Quantum bond vibrations in a C₂₀H₁₄ skeleton with one five-membered ring, one six-membered ring, one seven-membered ring and one eight-membered ring

In a Su–Schrieffer–Heeger model without Coulomb terms, 20 π electrons in all, each of spin ½, move on 20 carbon atoms, bonded along 1–2–3–4–5–6–7–8–9–10–11–12–13–1, 5–11, 6–20–19–18–17–7, 9–16–15–14–10. The one-electron matrix h has −t on each of the 23 bonds, and each t is the coordinate of its own untruncated oscillator, with the potential (t − 1)²/κ and the quantum ω. In units of an unstrained bond's hopping, κ = 0.5 and ω = 0.1. Enclose the ground energy E, counted from the free oscillators' zero-point energy.

Bounds are rounded outwards (lower ones down, upper ones up), and both terms of a bond's energy are rounded so as to lower it. The tables' gaps come from the printed numbers.

At t = 1, det(x + h) = (x − 1)(x¹⁹ + x¹⁸ − 22x¹⁷ − 22x¹⁶ + 199x¹⁵ + 197x¹⁴ − 962x¹³ − 932x¹² + 2702x¹¹ + 2522x¹⁰ − 4482x⁹ − 3934x⁸ + 4252x⁷ + 3362x⁶ − 2104x⁵ − 1372x⁴ + 436x³ + 192x² − 9x − 1). The occupied Hückel levels are −2.491, −2.090, −1.974, −1.568, −1.456, −1.328, −1.000, −0.817, −0.626, −0.091, which before rounding give −26.884. A Lewis structure that doubles 1–13, 2–3, 4–5, 6–20, 7–17, 8–9, 10–14, 11–12, 15–16, 18–19, at t = 1.5, gives E ≤ −10·2.5 = −25.

At any geometry the electrons' energy is at least −tr|X|, with X = h − μ, and tr|X| ≤ tr(A + XA⁻¹X)/2 for every matrix A > 0. That is quadratic in the t's, so H lies above a set of softened harmonic oscillators. For μ = 0 and a diagonal A, each atom adds −A/2. A bond gains −ct², with c the mean of 1/A on its two atoms, and its ground energy is −c/(1 − κc) + (ω/2)(√(1 − κc) − 1).
A = 2, as in McClelland's bound, gives E ≥ −20·1 − 23(0.6667 + 0.0067) = −35.4882. Better, take A = 1.9 on the 14 atoms with two bonds and 2.3 on the six atoms with three bonds:
ten bonds of type 2–2: c = 10/19, 1 − κc = 14/19, energy −0.7143 − 0.0071
eight bonds of type 2–3: c = 210/437, 1 − κc = 332/437, energy −0.6326 − 0.0065
five bonds of type 3–3: c = 10/23, 1 − κc = 18/23, energy −0.5556 − 0.0058
So E ≥ −(14·1.9 + 6·2.3)/2 − 10·0.7214 − 8·0.6391 − 5·0.5614 = −35.3338.

From above, relaxing the bonds to t = 1 + κp, with p the bond order, moves the levels to −3.17, −2.69, −2.56, −2.03, −1.91, −1.75, −1.32, −1.06, −0.85, −0.25, at an elastic cost of 4.171. From the unrounded levels, that determinant gives E ≤ −31.006, and mixing in states with one phonon and one electron–hole pair gives E ≤ −31.068 (30 ms). The unrounded levels' HOMO–LUMO gap goes from 0.146 to 0.493. The tables give upper minus lower bound relative to the upper bound's gain over Hückel, here 4.184. The choice A = |X|, with μ at the Fermi level, makes the inequality exact at one geometry. At the relaxed one its diagonal is 1.65, 1.66, 1.66, 1.64, 1.89, 1.99, 2.03, 1.56, 2.01, 1.96, 1.91, 1.63, 1.67, 1.64, 1.74, 1.63, 1.70, 1.75, 1.74, 1.71. The first two rows are worked above, and each later bound is a separate certificate with a full matrix A.
A | E ≥ | gap
a number | −35.4882 | 106%
by number of bonds | −35.3338 | 102%
|X| with every t ≈ 1.29 | no bound: the oscillators are unstable | undefined
|X| at the relaxed geometry | −31.362 | 7.0%
optimized (20 ms) | −31.340 | 6.5%

At the relaxed geometry the comparison potential touches the true one and is convex, so for classical nuclei that geometry is the global minimum (to 10⁻⁶ in energy). The optimized A leaves frequencies of 0.38 to 0.88 times ω. Against the determinant it loses 0.334, 5.6% of that in the potential's minimum and 94.4% in zero-point energy, while the phonon admixture gains 0.062. Uncertified:
bonds | Hückel p | relaxed t | mean t in the lower bound
1–2 | 0.77 | 1.42 | 1.38
1–13 | 0.47 | 1.19 | 1.23
2–3 | 0.47 | 1.19 | 1.24
3–4 | 0.78 | 1.42 | 1.38
4–5 | 0.43 | 1.18 | 1.22
5–6 | 0.53 | 1.26 | 1.25
5–11 | 0.55 | 1.31 | 1.27
6–7 | 0.48 | 1.25 | 1.25
6–20 | 0.56 | 1.28 | 1.28
7–8 | 0.59 | 1.28 | 1.27
7–17, 10–11 | 0.55 | 1.27 | 1.27
8–9 | 0.59 | 1.31 | 1.31
9–10 | 0.42 | 1.19 | 1.20
9–16 | 0.58 | 1.28 | 1.27
10–14 | 0.58 | 1.31 | 1.30
11–12 | 0.42 | 1.18 | 1.22
12–13 | 0.78 | 1.43 | 1.38
14–15 | 0.66 | 1.32 | 1.31
15–16 | 0.65 | 1.34 | 1.34
17–18 | 0.73 | 1.37 | 1.36
18–19 | 0.59 | 1.29 | 1.29
19–20 | 0.72 | 1.37 | 1.36

one change | range of relaxed t | E ≥, relaxed A | E ≥, optimized A | E ≤ | gap
ω = 0.03 | as above | −31.113 | −31.111 | −31.025 | 2.1%
ω = 0.3 | as above | −32.074 | −31.917 | −31.173 | 17%
ω = 0.5 | as above | −32.785 | −32.429 | −31.259 | 27%
ω = 1 | as above | −34.564 | −33.571 | −31.427 | 47%
κ = 0.1 | 1.04 to 1.08 | −27.804 | −27.797 | −27.716 | 9.7%
κ = 0.2 | 1.08 to 1.16 | −28.704 | −28.691 | −28.551 | 8.4%
κ = 0.3 | 1.11 to 1.25 | −29.594 | −29.577 | −29.387 | 7.6%
κ = 1.2 | 1.35 to 2.09 | unstable | −37.517 | −37.039 | 4.7%
κ = 1.5 | 1.39 to 2.39 | unstable | −40.201 | −39.650 | 4.3%